A one-dimensional mixture of one Bose gas and one Fermi gas with contact repulsion

Spinless particles fill an infinite line, with ħ = 1, total density 1 and pair potentials λc δ(x − x′). We bound the ground-state energy per particle, E, at λ = 0.05, 0.1, 0.5 and 10.

Species | Density | Mass | c with A | c with B
A (boson) | 0.5 | 1 | 8 | 3
B (fermion) | 0.5 | 1 | 3 | –

Bounds on E and e(γ) are rounded outwards (lower ones down, upper ones up). Gaps come from the printed numbers.

A Lieb–Liniger gas of density n, inverse mass μ and coupling g has the energy density μn³e(γ)/2, with γ = g/(μn). Here e rises from γ at weak coupling to π²/3, and is enclosed from its integral equation, at the unrounded γ. The lowest state of any symmetry is bosonic, so this is a lower bound for any set of species that share μ and g. Split H into such pieces, where the μ's of those that hold a species add to at most its 1/mass, and the g's of those that hold a pair to at most its λc. The pieces' energies add to a lower bound. Like fermions never meet, so their coupling counts as ∞.

λ | Piece | n | μ | g | γ | e(γ) ≥ | Energy
0.05 | AB | 1 | 0.065 | 0.15 | 2.31 | 1.1523 | 0.03745
0.05 | A | 0.5 | 0.935 | 0.25 | 0.535 | 0.38711 | 0.02262
0.05 | B | 0.5 | 0.935 | ∞ | ∞ | 3.2898 | 0.19225
So E ≥ 0.2523.
0.1 | AB | 1 | 0.13 | 0.3 | 2.31 | 1.152 | 0.0749
0.1 | A | 0.5 | 0.87 | 0.5 | 1.15 | 0.7101 | 0.0386
0.1 | B | 0.5 | 0.87 | ∞ | ∞ | 3.289 | 0.1788
So E ≥ 0.292.
0.5 | AB | 1 | 0.46 | 1.5 | 3.26 | 1.418 | 0.3261
0.5 | A | 0.5 | 0.54 | 2.5 | 9.26 | 2.255 | 0.0761
0.5 | B | 0.5 | 0.54 | ∞ | ∞ | 3.289 | 0.1110
So E ≥ 0.513.
10 | AB | 1 | 1 | 30 | 30.0 | 2.893 | 1.4465
So E ≥ 1.446. Unused coupling: AA 50.

From above, a group of species shares one Lieb–Liniger wavefunction, with μ averaged over its particles and g over its pairs. Groups that overlap are independent, and add the mean field λc n n′ for each two of their species. Separate domains divide the line; n is then the density inside one, and its energy is weighted by its share.

λ | Group | Domain (share) | n | μ | g | γ | e(γ) ≤ | Energy
0.05 | A | 1 (1) | 0.5 | 1 | 0.4 | 0.800 | 0.53715 | 0.03357
0.05 | B | 1 (1) | 0.5 | 1 | ∞ | ∞ | 3.2899 | 0.20562
Mean field adds 0.03750, so E ≤ 0.2767.
0.1 | A | 1 (1) | 0.5 | 1 | 0.8 | 1.60 | 0.90239 | 0.05640
0.1 | B | 1 (1) | 0.5 | 1 | ∞ | ∞ | 3.2899 | 0.20562
Mean field adds 0.07500, so E ≤ 0.338.
0.5 | A | 1 (1) | 0.5 | 1 | 4 | 8.00 | 2.147 | 0.1342
0.5 | B | 1 (1) | 0.5 | 1 | ∞ | ∞ | 3.290 | 0.2056
Mean field adds 0.3750, so E ≤ 0.715.
10 | A | 1 (0.49) | 50/49 | 1 | 80 | 78.4 | 3.1284 | 0.8143
10 | B | 2 (0.51) | 50/51 | 1 | ∞ | ∞ | 3.2899 | 0.7905
So E ≤ 1.605.

Method | λ = 0.05 | λ = 0.1 | λ = 0.5 | λ = 10
E ≥, pieces of one species (0.02 s per λ) | 0.2391 | 0.262 | 0.339 | 0.406
E ≥, pieces of up to two species (0.02 s) | 0.2523 | 0.292 | 0.513 | 1.446
E ≤, all independent | 0.2767 | 0.338 | 0.715 | 7.907
E ≤, one group | 1.6450 | 1.645 | 1.645 | 1.645
E ≤, all apart | 0.5273 | 0.663 | 1.120 | 1.605
E ≤, best grouping | 0.2767 | 0.338 | 0.715 | 1.605
best gap/upper bound | 8.8% | 14% | 28% | 9.9%